Stability against breakup of α K⁺ π⁻ μ⁻

Four point charges move in continuous three-dimensional space, with H = Σ pᵢ²/2mᵢ + Σᵢ<ⱼ qᵢqⱼ/rᵢⱼ and ħ = 1. Particles 1 to 4 are α, K⁺, π⁻, μ⁻, with charges +2, +1, −1, −1 and masses 35.28, 4.672, 1.321, 1 in muon masses, so that energies are in muonic hartree. Only Coulomb forces act, and nothing decays. E is the bottom of the spectrum, at zero total momentum. Labels such as 13 name groups of particles. Is there a bound state, and by how much?

All bounds are rounded outwards (lower ones down, upper ones up). Percentages come from the printed numbers and, except the first trial function's, are rounded down.

By the HVZ theorem the continuum starts at the lowest breakup into two fragments. A trial energy proves binding only against lower bounds on those. A fragment with no attraction counts as 0, and a pair with attraction −g/r and ν = 1/mᵢ + 1/mⱼ has −g²/(2ν). Triples are bounded below by a verified local energy (Barta) or by their pairs. Upper bounds come from Gaussians or from their own breakups. Rounded outwards:
13 (α π⁻): g = 2, ν = 1/35.28 + 1/1.321, energy [−2.546646, −2.546645]
14 (α μ⁻): g = 2, ν = 1/35.28 + 1, energy [−1.944874, −1.944873]
23 (K⁺ π⁻): g = 1, ν = 1/4.672 + 1/1.321, energy [−0.514911, −0.514910]
24 (K⁺ μ⁻): g = 1, ν = 1/4.672 + 1, energy [−0.411848, −0.411847]
123 (α K⁺ π⁻): [−2.549880, −2.546645], not shown to be below its pair 13
124 (α K⁺ μ⁻): [−1.947760, −1.944873], not shown to be below its pair 14
134 (α π⁻ μ⁻): [−3.297420, −3.291605], at least 29% below its pair 13
234 (K⁺ π⁻ μ⁻): [−0.516455, −0.514910], not shown to be below its pair 23

The breakups are:
fragments | their charges | energy
134 + 2 | 0, +1 | [−3.297420, −3.291605]
13 + 24 | +1, 0 | [−2.958494, −2.958492]
123 + 4 | +2, −1 | [−2.549880, −2.546645]
14 + 23 | +1, 0 | [−2.459785, −2.459783]
124 + 3 | +2, −1 | [−1.947760, −1.944873]
234 + 1 | −1, +2 | [−0.516455, −0.514910]
12 + 34 | +3, −2 | 0
The lowest is 134 + 2.

A first trial function is exp(−Σ aᵢⱼrᵢⱼ²), with a₁₃ = 1.7, a₁₄ = 0.46, a₂₃ = 0.0020, a₂₄ = 0.0013 and the rest zero. Its kinetic energy is (3/2)Σaν ≈ (3/2)(1.7 × 0.7853 + 0.46 × 1.028 + 0.0020 × 0.9710 + 0.0013 × 1.214) ≈ 2.72. Each ⟨1/r⟩ is √(8/(πΩ)), where Ω is the pair's resistance in a network of conductances aᵢⱼ: Ω₁₂ = 303.6, Ω₁₃ = 0.5880, Ω₁₄ = 2.170, Ω₂₃ = 303.5, Ω₂₄ = 304.0, Ω₃₄ = 2.756. The potential energy is 2 × 0.09158 − 2 × 2.081 − 2 × 1.083 − 0.09160 − 0.09152 + 0.9612 ≈ −5.37. The total, about −2.65, is 20% short of −3.297420.

Sums of such Gaussians, with every aᵢⱼ locally optimized as a random search adds terms, under a growing cap on their widths, give in ball arithmetic the upper bounds U. Margins are relative, and rounded down.
Gaussians | U | margin below −3.297420 | below −3.291605 (no proof) | seconds
1 | −2.6622 | −19.3% | −19.2% | 0.1
3 | −3.1436 | −4.67% | −4.50% | 0.3
8 | −3.2680 | −0.893% | −0.718% | 1.1
20 | −3.290259 | −0.218% | −0.0409% | 2.4
60 | −3.291602 | −0.177% | −9.12×10⁻⁵% | 4.8
200 | −3.291648 | −0.176% | 0.00130% | 18

The best U is 4.3×10⁻⁵ below the fragments' own upper bound, but two upper bounds prove nothing. Binding stays unproved until 134 + 2 can be shown to lie above −3.291648. A separate splitting of H into triples gives E ≥ −3.388, so the binding energy is at most 0.0964.

In the last trial state (⟨1/r⟩ is rounded so as to raise the energy, and ⟨r⟩ is uncertified):
pairs | qᵢqⱼ | ⟨1/r⟩ | ⟨r⟩ | ⟨r⟩ of the pair alone
12 | +2 | 0.016418 | 87.0 | –
13 | −2 | 2.3144 | 0.669 | 0.589
14 | −2 | 1.4853 | 1.07 | 0.771
23 | −1 | 0.016441 | 87.0 | 1.46
24 | −1 | 0.016527 | 87.0 | 1.82
34 | +1 | 1.0166 | 1.34 | –